A stack of three layers of electrons

Fermions with the Coulomb interaction fill parallel planes, each with density 1/(πr_s²) and a neutralizing background in that plane, with no tunnelling. In Hartree units, we bound the ground-state energy per particle, ε, for d = 2, 4 and 8.

Layer | Height z | Charge | r_s | Flavours | Principal masses
1 | 0 | −1 | 6 | 2 | 0.5, 1
2 | d | −1 | 6 | 2 | 1, 2
3 | 2d | −1 | 3 | 4 | 2, 8

Bounds on ε are rounded outwards (lower ones down, upper ones up). Gaps and the trial's gain come from the printed numbers.

A layer with ν flavours has kinetic energy at least t = 1/(ν m r_s²), and its Fermi sea has the exchange energy −8/(3π√ν r_s), with m the masses' geometric mean and exchange reduced by the ellipse. From above, each layer is independently a sea, a polarized sea or a crystal (a polarized determinant of Gaussians on a triangular lattice). Let x be its share of the particles.

Layer | Share x | t | Exchange | Best state | Kinetic | Potential
1 | 1/6 | 0.0196 | −0.0993 | polarized | 0.0393 | −0.1404
2 | 1/6 | 0.00982 | −0.0993 | crystal | 0.0299 | −0.1572
3 | 4/6 | 0.00694 | −0.137 | crystal | 0.0601 | −0.3247
So Σxt = 0.0095 and ε ≤ −0.214.

From below (Onsager, Lieb–Narnhofer), smear each charge of layer i, and its background, over a ball of radius Rᵢ, and let zᵢⱼ be the layers' distances. By Newton's theorem that can only lower repulsion. The smeared energy is positive, once the self-energies 3x/(5R) are added. A sheet's potential is −2πn|z|, so unsmearing the backgrounds costs xᵢ⟨|zᵢⱼ + h − h′| − zᵢⱼ⟩/r_s,j² for each ordered pair of layers, h and h′ being heights in their balls. Within a layer that's 18xR/(35r_s²). For hollow shells 3/5 and 18/35 become 1/2 and 2/3.

d = 2 | 1 | 2 | 3
R | 4 | 3.2 | 3
R/r_s | 0.67 | 0.53 | 1.0
self-energy | 0.0250 | 0.0313 | 0.1333
own background | 0.0095 | 0.0076 | 0.1143
The overlap 2–3 (3.2 + 3 > 2) costs 0.0117, 1–2 (4 + 3.2 > 2) costs 0.0045 and 1–3 (4 + 3 > 4) costs 0.0017. So ε ≥ 0.0095 − 0.1896 − 0.1314 − 0.0179, which certifies −0.330.

d = 4 | 1 | 2 | 3
R | 5.4 | 4.2 | 3.2
R/r_s | 0.90 | 0.70 | 1.1
self-energy | 0.0185 | 0.0238 | 0.1250
own background | 0.0129 | 0.0100 | 0.1219
The overlap 2–3 (4.2 + 3.2 > 4) costs 0.0025 and 1–2 (5.4 + 4.2 > 4) costs 0.0024. The remaining overlap 1–3 costs less than 0.0001. So ε ≥ 0.0095 − 0.1673 − 0.1448 − 0.0050, which certifies −0.308.

d = 8 | 1 | 2 | 3
R | 6.2 | 6.1 | 3.2
R/r_s | 1.0 | 1.0 | 1.1
self-energy | 0.0161 | 0.0164 | 0.1250
own background | 0.0148 | 0.0145 | 0.1219
The overlap 1–2 (6.2 + 6.1 > 8) costs 0.0003. The remaining overlap 2–3 costs less than 0.0001. So ε ≥ 0.0095 − 0.1575 − 0.1512 − 0.0004, which certifies −0.300.

ε ≥ | d = 2 | d = 4 | d = 8
equal shells | −0.347 (R = 2.5) | −0.327 (R = 2.8) | −0.324 (R = 3)
unequal shells | −0.344 | −0.321 | −0.312
unequal balls | −0.330 | −0.308 | −0.300
best gap/0.224, the trial's gain over Σxt | 52% | 42% | 38%